Uncertainty principles compared for a sextic-plus-octic potential in three dimensions

(a) A particle in three dimensions has H = −∇² + V with V = 9r⁸ + 9r⁶ (ħ²/2m = 1). E₀ is its lowest energy with angular momentum ℓ = 1. Find which inequalities for the kinetic energy T bound E₀, and how well.
(b) As in (a), with ℓ = 2.
(c) As in (a), with ℓ = 3.

Bounds are rounded outwards (lower ones down, upper ones up). Gaps and percentages come from the rounded numbers as printed.

(a) Writing ψ = rYf(r), with Y a spherical harmonic, makes f a radial function in 5 dimensions, with ∇²f = f″ + 4f′/r and weight r⁴.

The radial field r^q has divergence (q + 4)r^(q − 1), so Cauchy–Schwarz gives 4T⟨r^(2q)⟩ ≥ (q + 4)²⟨r^(q − 1)⟩². The power means ⟨r^k⟩^(1/k) grow with k.

Hardy, q = −1. T ≥ (9/4)⟨1/r²⟩, so H ≥ U = 9r⁸ + 9r⁶ + 9/(4r²), and
  r²(U − 6) = 9r¹⁰ + 9r⁸ − 6r² + 9/4 = (r² − 1/2)²(9r⁶ + 18r⁴ + 63r²/4 + 213/32) + (147/32)(r² − 5/14)² ≥ 0
gives E₀ ≥ 6.

Coulomb, q = 0. With s = 1/⟨1/r⟩, T ≥ 4/s², while ⟨r⁸⟩ ≥ s⁸ and ⟨r⁶⟩ ≥ s⁶. So ⟨H⟩ ≥ F = 9s⁸ + 9s⁶ + 4/s², and
  s²(F − 28/3) = 9s¹⁰ + 9s⁸ − 28s²/3 + 4 = (s² − 1/2)²(9s⁶ + 18s⁴ + 63s²/4 + 13/4) + 8(s² − 481/768)² + 3647/73728 ≥ 0
gives E₀ ≥ 28/3 > 9.33.

Heisenberg, q = 1. With s = √⟨r²⟩, T ≥ 25/(4s²), while ⟨r⁸⟩ ≥ s⁸ and ⟨r⁶⟩ ≥ s⁶. So ⟨H⟩ ≥ F = 9s⁸ + 9s⁶ + 25/(4s²), and
  s²(F − 27/2) = 9s¹⁰ + 9s⁸ − 27s²/2 + 25/4 = (s² − 3/5)²(9s⁶ + 2125s⁴/108 + 550s²/27 + 625/36) + 67s⁸/540 + s⁶/1350 ≥ 0
gives E₀ ≥ 27/2 = 13.5.

Upper bound. The mean energy of any trial state is at least E₀. The state f = e^(−ar²/2) has ⟨rⁿ⁺²⟩/⟨rⁿ⟩ = (n + 5)/(2a), and kinetic energy 5a/2. So ⟨H⟩ = 5a/2 + 31185/(16a⁴) + 2835/(8a³), which has a minimum near a = 5.60, and a = 6 gives E₀ ≤ 15 + 385/256 + 105/64 = 4645/256 < 18.15.

A more flexible state does better. Take f = (1 + 4r²)φ with φ = e^(−15r²/4), so that f′/φ = r/2 − 30r³. Averaging over the normalized φ², ⟨rⁿ⁺²⟩/⟨rⁿ⟩ = (n + 5)/15, so ⟨r²⟩ = 1/3, ⟨r⁴⟩ = 7/45, ⟨r⁶⟩ = 7/75, ⟨r⁸⟩ = 77/1125, ⟨r¹⁰⟩ = 1001/16875 and ⟨r¹²⟩ = 1001/16875. Then
  norm = ⟨16r⁴ + 8r² + 1⟩ = 112/45 + 8/3 + 1 = 277/45
  kinetic = ⟨900r⁶ − 30r⁴ + r²/4⟩ = 84 − 14/3 + 1/12 = 953/12
  potential = ⟨144r¹² + 216r¹⁰ + 81r⁸ + 9r⁶⟩ = 16016/1875 + 8008/625 + 693/125 + 21/25 = 10402/375
and E₀ ≤ (953/12 + 10402/375)/(277/45) < 17.41.

So 13.50 ≤ E₀ ≤ 17.41, a gap of 23% of the height above the bottom of the well. Numerically (uncertified) E₀ ≈ 17.168. On the same scale the lower bounds 6.00, 9.33 and 13.50 miss it by 65%, 46% and 21%, and the upper bounds 18.15 and 17.41 by 5.7% and 1.4%.

(b) Writing ψ = r²Yf(r), with Y a spherical harmonic, makes f a radial function in 7 dimensions, with ∇²f = f″ + 6f′/r and weight r⁶.

The radial field r^q has divergence (q + 6)r^(q − 1), so Cauchy–Schwarz gives 4T⟨r^(2q)⟩ ≥ (q + 6)²⟨r^(q − 1)⟩².

Hardy, q = −1. T ≥ (25/4)⟨1/r²⟩, so H ≥ U = 9r⁸ + 9r⁶ + 25/(4r²), and
  r²(U − 27/2) = 9r¹⁰ + 9r⁸ − 27r²/2 + 25/4 = (r² − 3/5)²(9r⁶ + 2125r⁴/108 + 550r²/27 + 625/36) + 67r⁸/540 + r⁶/1350 ≥ 0
gives E₀ ≥ 27/2 = 13.5.

Coulomb, q = 0. With s = 1/⟨1/r⟩, T ≥ 9/s², while ⟨r⁸⟩ ≥ s⁸ and ⟨r⁶⟩ ≥ s⁶. So ⟨H⟩ ≥ F = 9s⁸ + 9s⁶ + 9/s², and
  s²(F − 107/6) = 9s¹⁰ + 9s⁸ − 107s²/6 + 9 = (s² − 2/3)²(9s⁶ + 21s⁴ + 24s² + 405/32) + (961/96)(s² − 18/31)² ≥ 0
gives E₀ ≥ 107/6 > 17.8.

Heisenberg, q = 1. With s = √⟨r²⟩, T ≥ 49/(4s²), while ⟨r⁸⟩ ≥ s⁸ and ⟨r⁶⟩ ≥ s⁶. So ⟨H⟩ ≥ F = 9s⁸ + 9s⁶ + 49/(4s²), and
  s²(F − 181/8) = 9s¹⁰ + 9s⁸ − 181s²/8 + 49/4 = s²(s² − 2/3)²(9s⁴ + 21s² + 24) + (68/3)(s² − 47/64)² + 79/3072 ≥ 0
gives E₀ ≥ 181/8 > 22.6.

Upper bound. The state f = e^(−ar²/2) has ⟨rⁿ⁺²⟩/⟨rⁿ⟩ = (n + 7)/(2a), and kinetic energy 7a/2. So ⟨H⟩ = 7a/2 + 81081/(16a⁴) + 6237/(8a³), which has a minimum near a = 6.31, and a = 6 gives E₀ ≤ 21 + 1001/256 + 231/64 = 7301/256 < 28.6.

So 22.6 ≤ E₀ ≤ 28.6, a gap of 22% of the height above the bottom of the well. Numerically (uncertified) E₀ ≈ 27.31. On the same scale the lower bounds 13.5, 17.8 and 22.6 miss it by 51%, 35% and 17%, and the upper by 4.7%.

(c) Writing ψ = r³Yf(r), with Y a spherical harmonic, makes f a radial function in 9 dimensions, with ∇²f = f″ + 8f′/r and weight r⁸.

The radial field r^q has divergence (q + 8)r^(q − 1), so Cauchy–Schwarz gives 4T⟨r^(2q)⟩ ≥ (q + 8)²⟨r^(q − 1)⟩².

Hardy, q = −1. T ≥ (49/4)⟨1/r²⟩, so H ≥ U = 9r⁸ + 9r⁶ + 49/(4r²), and
  r²(U − 181/8) = 9r¹⁰ + 9r⁸ − 181r²/8 + 49/4 = r²(r² − 2/3)²(9r⁴ + 21r² + 24) + (68/3)(r² − 47/64)² + 79/3072 ≥ 0
gives E₀ ≥ 181/8 > 22.6.

Coulomb, q = 0. With s = 1/⟨1/r⟩, T ≥ 16/s², while ⟨r⁸⟩ ≥ s⁸ and ⟨r⁶⟩ ≥ s⁶. So ⟨H⟩ ≥ F = 9s⁸ + 9s⁶ + 16/s², and
  s²(F − 139/5) = 9s¹⁰ + 9s⁸ − 139s²/5 + 16 = (s² − 3/4)²(9s⁶ + 45s⁴/2 + 459s²/16 + 179/8) + 8(s² − 13/20)² + 33s²/1280 + 109/3200 ≥ 0
gives E₀ ≥ 139/5 = 27.8.

Heisenberg, q = 1. With s = √⟨r²⟩, T ≥ 81/(4s²), while ⟨r⁸⟩ ≥ s⁸ and ⟨r⁶⟩ ≥ s⁶. So ⟨H⟩ ≥ F = 9s⁸ + 9s⁶ + 81/(4s²), and
  s²(F − 33) = 9s¹⁰ + 9s⁸ − 33s² + 81/4 = (s² − 3/4)²(9s⁶ + 45s⁴/2 + 459s²/16 + 66931/2816) + (18605/2816)(s² − 249/244)² ≥ 0
gives E₀ ≥ 33.

Upper bound. The state f = e^(−ar²/2) has ⟨rⁿ⁺²⟩/⟨rⁿ⟩ = (n + 9)/(2a), and kinetic energy 9a/2. So ⟨H⟩ = 9a/2 + 173745/(16a⁴) + 11583/(8a³), which has a minimum near a = 6.96, and a = 15/2 gives E₀ ≤ 135/4 + 429/125 + 429/125 = 20307/500 < 40.7.

So 33.0 ≤ E₀ ≤ 40.7, a gap of 20% of the height above the bottom of the well. Numerically (uncertified) E₀ ≈ 38.95. On the same scale the lower bounds 22.6, 27.8 and 33.0 miss it by 42%, 29% and 15%, and the upper by 4.5%.